Spectral gap of a quantum graph with 14 vertices and 20 wires

The wires are AB, AC, AE, BD, FH, FK, GJ of length 1; BE, DG, DN, FM, HI, KL of length 2; CF, CL, GH, GM, IK, IL, JM of length 3. The Hamiltonian is −d²/dx², with ψ continuous and outgoing slopes that add up to zero at each vertex, so λ₁ = 0. Bound the gap λ₂. How far does it fall when a wire is cut at its midpoint?

Bounds are rounded outwards (lower ones down, upper ones up). Percentages and ratios come from the printed bounds.

Cutting DN disconnects the graph, so rearrangement compares it only with an interval of the same length 40 (Nicaise): λ₂ ≥ π²/1600 ≥ 0.00616.

From above, take ψ linear on each wire, with A = 6, B = 8, C = 1, D = 9, E = 7, F = −4, G = 4, H = −4, I = −8, J = 4, K = −7, L = −7, M = 1, N = 11.

wire | ℓ | ∫ψ′² | ∫ψ | ∫ψ²
AB | 1 | 4 | 7 | 148/3
AC | 1 | 25 | 7/2 | 43/3
AE | 1 | 1 | 13/2 | 127/3
BD | 1 | 1 | 17/2 | 217/3
BE | 2 | 1/2 | 15 | 338/3
CF | 3 | 25/3 | −9/2 | 13
CL | 3 | 64/3 | −9 | 43
DG | 2 | 25/2 | 13 | 266/3
DN | 2 | 2 | 20 | 602/3
FH | 1 | 0 | −4 | 16
FK | 1 | 9 | −11/2 | 31
FM | 2 | 25/2 | −3 | 26/3
GH | 3 | 64/3 | 0 | 16
GJ | 1 | 0 | 4 | 16
GM | 3 | 3 | 15/2 | 21
HI | 2 | 8 | −12 | 224/3
IK | 3 | 1/3 | −45/2 | 169
IL | 3 | 1/3 | −45/2 | 169
JM | 3 | 3 | 15/2 | 21
KL | 2 | 0 | −14 | 98
all | 40 | 799/6 | −9/2 | 3830/3

With its mean removed, λ₂ ≤ (799/6)/(3830/3 − (−9/2)²/40) = 63920/612557 ≤ 0.1044.

On all such functions, ∫ψ′² − 0.102∫ψ² has the diagonal (2.898, 2.364, 1.429, 1.83, 1.398, 2.595, 1.861, 1.629, 0.8947, 1.197, 1.629, 0.8947, 0.8947, 0.432) and the off-diagonals −1.017 for ℓ = 1, −0.534 for ℓ = 2 and −0.3843 for ℓ = 3. Of its pivots 2.90, 2.01, 1.01, 1.28, 0.152, 2.11, 1.24, 0.885, 0.572, −0.015, 43.0, 3.33, 0.351, 0.016, one is negative, so these functions' gap exceeds 0.102. The rest of a general ψ vanishes at the vertices, adds its energy without a cross term, and costs at least π²/9. By Cauchy–Schwarz, 1/λ₂ ≤ 1/0.102 + 9/π², so λ₂ ≥ 0.09332. Dividing the wires into equal elements, the same two arguments give:

length | nodes | lower | upper | width/upper | time
1 | 34 | 0.0989 | 0.1000 | 1.1% | 3 ms
1/2 | 74 | 0.09909 | 0.09935 | 0.26% | 8 ms
1/4 | 154 | 0.099128 | 0.099191 | 0.064% | 20 ms
1/8 | 314 | 0.099136 | 0.099153 | 0.017% | 80 ms

On a wire of length ℓ, a solution of energy k² is fixed by its end values, which allows an exact count. The number of levels below k² is Σ⌊kℓ/π⌋ plus the number of negative Gaussian pivots of the vertex matrix with diagonal Σ cot kℓ and off-diagonals −1/sin kℓ.

Here every kℓ is below π, so only the pivots count.

k | pivots, A to N | count
0.31486 | 9.21, 6.38, 3.18, 4.08, 0.486, 6.66, 3.92, 2.77, 1.78, −0.130, 53.2, 10.2, 0.960, 9.6×10⁻⁵ | 1
0.31487 | 9.21, 6.38, 3.18, 4.08, 0.486, 6.66, 3.91, 2.77, 1.78, −0.131, 52.7, 10.2, 0.960, −0.00014 | 2

The count alone gives 0.0991368 ≤ λ₂ ≤ 0.0991432, and its lower bound is 16 times the first one.

A cut only removes a constraint, so it cannot raise λ₂. The same count is repeated for each wire that lies on a loop.

cut | trial ψ at its vertices | new λ₂ ≥ | new λ₂ ≤ | change of midpoint
CL | 1, −7 | 0.063121 | 0.063122 | −36%
GH | 4, −4 | 0.065326 | 0.065327 | −34%
AC | 6, 1 | 0.035991 | 0.035992 | −64%
CF | 1, −4 | 0.074215 | 0.074216 | −25%
DG | 9, 4 | 0.040055 | 0.040056 | −60%
FM | −4, 1 | 0.055309 | 0.055310 | −44%
HI | −4, −8 | 0.075631 | 0.075633 | −24%
FK | −4, −7 | 0.068787 | 0.068788 | −31%
GM | 4, 1 | 0.094298 | 0.094299 | −4.9%
JM | 4, 1 | 0.094183 | 0.094184 | −5.0%
AB | 6, 8 | 0.086399 | 0.086400 | −13%
AE | 6, 7 | 0.092101 | 0.092103 | −7.1%
BD | 8, 9 | 0.046612 | 0.046614 | −53%
BE | 8, 7 | 0.098571 | 0.098572 | −0.57%
IK | −8, −7 | 0.097195 | 0.097196 | −2.0%
IL | −8, −7 | 0.097356 | 0.097358 | −1.8%
FH | −4, −4 | 0.098697 | 0.098698 | −0.45%
GJ | 4, 4 | 0.091968 | 0.091969 | −7.2%
KL | −7, −7 | 0.098030 | 0.098031 | −1.1%

Among these, the largest fall is 64%, for AC.